Local energies of the spin-½ Ising chain with a field along x and a field along z

Each site n ∈ ℤ has a spin Sₙ of length ½ (ħ = 1), and

H = Σₙ [SᶻₙSᶻₙ₊₁ − Sˣₙ − 0.25 Sᶻₙ].

Bound the ground-state energy per site, e, by Barta's inequality with Jastrow functions.

Bounds are rounded outwards (lower ones down, upper ones and ⟨H⟩ up), but a fraction's decimal after ≈ is rounded to the nearest. Gaps come from the printed bounds.

No off-diagonal element in the z basis is positive. The ground state is then nonnegative, so for any ψ > 0, e is an average of the local energy Hψ/ψ per site over configurations, and at least its minimum.

For ψ = 1 the local energy is −0.375 on the repeated pattern ↑, −0.125 on ↓, −0.75 on ↑↓, −0.625 on ↑↑↓ and −0.5625 on ↑↑↑↓, and a search of all patterns finds nothing lower than −0.75.

For ψ = Πₙ u^(Sᶻₙ) v^(2 SᶻₙSᶻₙ₊₁), lowering Sᶻₙ multiplies ψ by u⁻¹ v^(−2Sᶻₙ₋₁ − 2Sᶻₙ₊₁) (with the values before the move).

pattern | local energy | at u = 7/6, v = 4/5
↑ | 0.125 − 0.5u⁻¹v⁻² | −0.5446
↓ | 0.375 − 0.5uv⁻² | −0.5365
↑↓ | −0.25 − 0.25(u⁻¹v² + uv²) | −0.5738
↑↑↓ | −0.125 − (1/3)u⁻¹ − (1/6)uv² | −0.5352
↑↑↑↓ | −0.0625 − 0.125(u⁻¹v⁻² + uv²) − 0.25u⁻¹ | −0.5375

Each piece of the local energy depends on at most three consecutive spins, so a configuration is a path through overlapping words, and the lowest is a cycle. The table shows a few, including the lowest from a search of them all, the pattern ↑↓, so e ≥ −241/420 ≈ −0.5738.

A matrix-product state of bond dimension 8 gives e ≤ −0.53825. Each row below optimizes one factor for every product of z components of its type. The factors printed above were simplified, so a row of the same type can do better. A gap is the distance to −0.53825 as a fraction of |e| ≈ 0.53825.

products | factors | e ≥ | gap | some lowest patterns | ⟨H⟩ in ψ | time
one site | 1 | −0.75 | 39% | ↑↓ | −0.49999 | 0.01 s
pairs, distance ≤ 1 | 2 | −0.565 | 5.0% | ↑, ↓, ↑↓ | −0.53763 | 0.01 s
pairs, distance ≤ 2 | 3 | −0.5442 | 1.1% | ↑↓, ↑↑↑↓, ↑↑↑↓↓ | −0.53817 | 0.02 s
pairs, distance ≤ 3 | 4 | −0.5413 | 0.57% | ↑↓, ↑↑↓, ↑↑↑↓ | −0.53823 | 0.02 s
pairs, distance ≤ 4 | 5 | −0.54061 | 0.44% | ↑↓, ↑↑↓, ↑↑↑↓ | −0.53823 | 0.02 s
pairs, distance ≤ 5 | 6 | −0.5404 | 0.40% | ↓, ↑↑↓, ↑↑↓↓↓ | −0.53824 | 0.05 s
pairs, distance ≤ 6 | 7 | −0.5403 | 0.38% | ↓, ↑↑↑↓, ↑↑↓↑↓ | not computed | 0.1 s
degree ≤ 4, distance ≤ 4 | 15 | −0.53883 | 0.11% | ↑, ↑↓, ↑↑↓ | −0.53825 | 0.09 s
degree ≤ 4, distance ≤ 5 | 26 | −0.53851 | 0.048% | ↑↓, ↑↑↓, ↑↓↓ | −0.53825 | 0.3 s

So local energies and that state give −0.53851 ≤ e ≤ −0.53825. The lower bound comes from the optimized factors of the row “degree ≤ 4, distance ≤ 5”, by a separate certificate that is not printed. For comparison, locally translation-invariant density matrices on six spins give e ≥ −0.53850 (0.2 s). Altogether, with those density matrices, −0.53850 ≤ e ≤ −0.53825.